The hyperfine ground state of a trapped electron with 126 nuclei

A spin 1/2, S₁, has H = Σ A S₁·I (model values, MHz) with 6 × ¹⁹F (I = 1/2, A = 40), 8 × ³⁵Cl (I = 3/2, A = 30), 8 × ²³Na (I = 3/2, A = 24), 8 × ²³Na (I = 3/2, A = 20), 24 × ¹⁹F (I = 1/2, A = 15), 24 × ¹⁹F (I = 1/2, A = 12), 24 × ³⁹K (I = 3/2, A = 5) and 24 × ¹⁹F (I = 1/2, A = 1). Bound the lowest energy E₀.

Bounds are rounded outwards (lower ones down, upper ones up), term by term in the sums for δ and for the coupled state. Errors come from the printed bounds.

E₀ is at least the sum of the minima of H's parts, and for spins a ≤ b a dot product lies between −a(b+1) and ab. Nucleus by nucleus, E₀ ≥ −6×40×(1/2)×(1/2 + 1) − 8×30×(1/2)×(3/2 + 1) − 8×24×(1/2)×(3/2 + 1) − 8×20×(1/2)×(3/2 + 1) − 24×15×(1/2)×(1/2 + 1) − 24×12×(1/2)×(1/2 + 1) − 24×5×(1/2)×(3/2 + 1) − 24×1×(1/2)×(1/2 + 1) = −1574.

Call the groups' total spins S₂ to S₉. A star of bonds has no sign problem, so by Perron–Frobenius the ground state has each at its largest size, K = 6×1/2 = 3 for S₂, 8×3/2 = 12 for S₃, 8×3/2 = 12 for S₄, 8×3/2 = 12 for S₅, 24×1/2 = 12 for S₆, 24×1/2 = 12 for S₇, 24×3/2 = 36 for S₈ and 24×1/2 = 12 for S₉. Lieb–Mattis gives its total spin, S = |3 + 12 + 12 + 12 + 12 + 12 + 36 + 12 − 1/2| = 221/2. The collinear state gives E₀ ≤ −(1/2)×(40×3 + 30×12 + 24×12 + 20×12 + 15×12 + 12×12 + 5×36 + 1×12) = −762, and group by group E₀ ≥ −40×(1/2)×(3 + 1) − 30×(1/2)×(12 + 1) − 24×(1/2)×(12 + 1) − 20×(1/2)×(12 + 1) − 15×(1/2)×(12 + 1) − 12×(1/2)×(12 + 1) − 5×(1/2)×(36 + 1) − 1×(1/2)×(12 + 1) = −835.5.

Slice the couplings into nested layers, each with one coupling to a sum of spins S(…):
  10 S₁·S₂ ≥ −10×(1/2)×(3 + 1) = −20
  6 S₁·S(2,3) ≥ −6×(1/2)×(15 + 1) = −48
  4 S₁·S(2,3,4) ≥ −4×(1/2)×(27 + 1) = −56
  5 S₁·S(2,3,4,5) ≥ −5×(1/2)×(39 + 1) = −100
  3 S₁·S(2…6) ≥ −3×(1/2)×(51 + 1) = −78
  7 S₁·S(2…7) ≥ −7×(1/2)×(63 + 1) = −224
  4 S₁·S(2…8) ≥ −4×(1/2)×(99 + 1) = −200
  S₁·S(2…9) ≥ −1×(1/2)×(111 + 1) = −56
So E₀ ≥ −782.

For spin 1/2 and A > 0 the ground state has every group up and the central spin down, mixed with single flip-flops. Its energy is −ΣAK/2 − δ, where the secular equation reads δ = Σ A²K/(2ΣAK + 2δ − A). Here 2ΣAK = 3048 and A²K = 40²×3 = 4800, 30²×12 = 10800, 24²×12 = 6912, 20²×12 = 4800, 15²×12 = 2700, 12²×12 = 1728, 5²×36 = 900, 1²×12 = 12. The right side falls with δ, so upper and lower bounds alternate, starting from half the largest A:
  δ ≤ 20 gives δ ≥ 4800/3048 + 10800/3058 + 6912/3064 + 4800/3068 + 2700/3073 + 1728/3076 + 900/3083 + 12/3087 ≥ 1.57 + 3.53 + 2.25 + 1.56 + 0.87 + 0.56 + 0.29 + 0.003 = 10.633
  δ ≥ 10.633 gives δ ≤ 4800/3029.266 + 10800/3039.266 + 6912/3045.266 + 4800/3049.266 + 2700/3054.266 + 1728/3057.266 + 900/3064.266 + 12/3068.266 ≤ 1.59 + 3.56 + 2.27 + 1.58 + 0.89 + 0.57 + 0.3 + 0.004 = 10.764
  δ ≤ 10.764 gives δ ≥ 4800/3029.528 + 10800/3039.528 + 6912/3045.528 + 4800/3049.528 + 2700/3054.528 + 1728/3057.528 + 900/3064.528 + 12/3068.528 ≥ 1.584 + 3.553 + 2.269 + 1.574 + 0.883 + 0.565 + 0.293 + 0.003 = 10.724
  δ ≥ 10.724 gives δ ≤ 4800/3029.448 + 10800/3039.448 + 6912/3045.448 + 4800/3049.448 + 2700/3054.448 + 1728/3057.448 + 900/3064.448 + 12/3068.448 ≤ 1.585 + 3.554 + 2.27 + 1.575 + 0.884 + 0.566 + 0.294 + 0.004 = 10.732
So E₀ ≥ −(3048/4 + 10.732) = −772.732, and E₀ ≤ −772.724.

From above, couple spins of sizes a and b to c (a ⊗ b → c), step by step. In a coupled state Sᵢ acts as gᵢS(X) (projection theorem), with g = 1 at first. Joining X to Y adds the energy G times the product S(X)·S(Y), where G = Σ A gᵢgⱼ over the bonds between them:
  Align S(2…7) to 63: g = 1/21 for spin 3 and 4/21 for spin 12.
  Align S(8,9) to 48: g = 1/4 for spin 12 and 3/4 for spin 36.
  S₁ with S(2…7), 1/2 ⊗ 63 → 125/2: product (3968.75 − 0.75 − 4032)/2 = −32, G = 40×(1/21) + 30×(4/21) + 24×(4/21) + 20×(4/21) + 15×(4/21) + 12×(4/21) = 148/7, energy −4736/7; g scales by (0.75 − 32)/3968.75 = −1/127 and 128/127.
  S(1…7) with S(8,9), 125/2 ⊗ 48 → 221/2: product (12320.75 − 3968.75 − 2352)/2 = 3000, G = 5×(−1/127)×(3/4) + 1×(−1/127)×(1/4) = −4/127, energy < −94.48.
So E₀ ≤ −4736/7 − 94.48 < −771.05, with S = 221/2.

Diagonalizing 9 states certifies −772.7282 ≤ E₀ ≤ −772.7281 MHz. Measured from the upper end, and relative to the 10.7281 that it gains below the collinear state, the errors are 7469% for nuclei, 585% for groups, 86% for layers, 0.036% for δ's lower bound on E₀ and 16% for the coupled state. At total Sᶻ = 221/2, ⟨Sᶻ⟩ ≈ −0.493 for S₁, 2.999 for S₂, 11.998 for S₃, 11.999 for S₄, 11.999 for S₅, 11.999 for S₆, 12.000 for S₇, 36.000 for S₈ and 12.000 for S₉, which add up to it apart from rounding.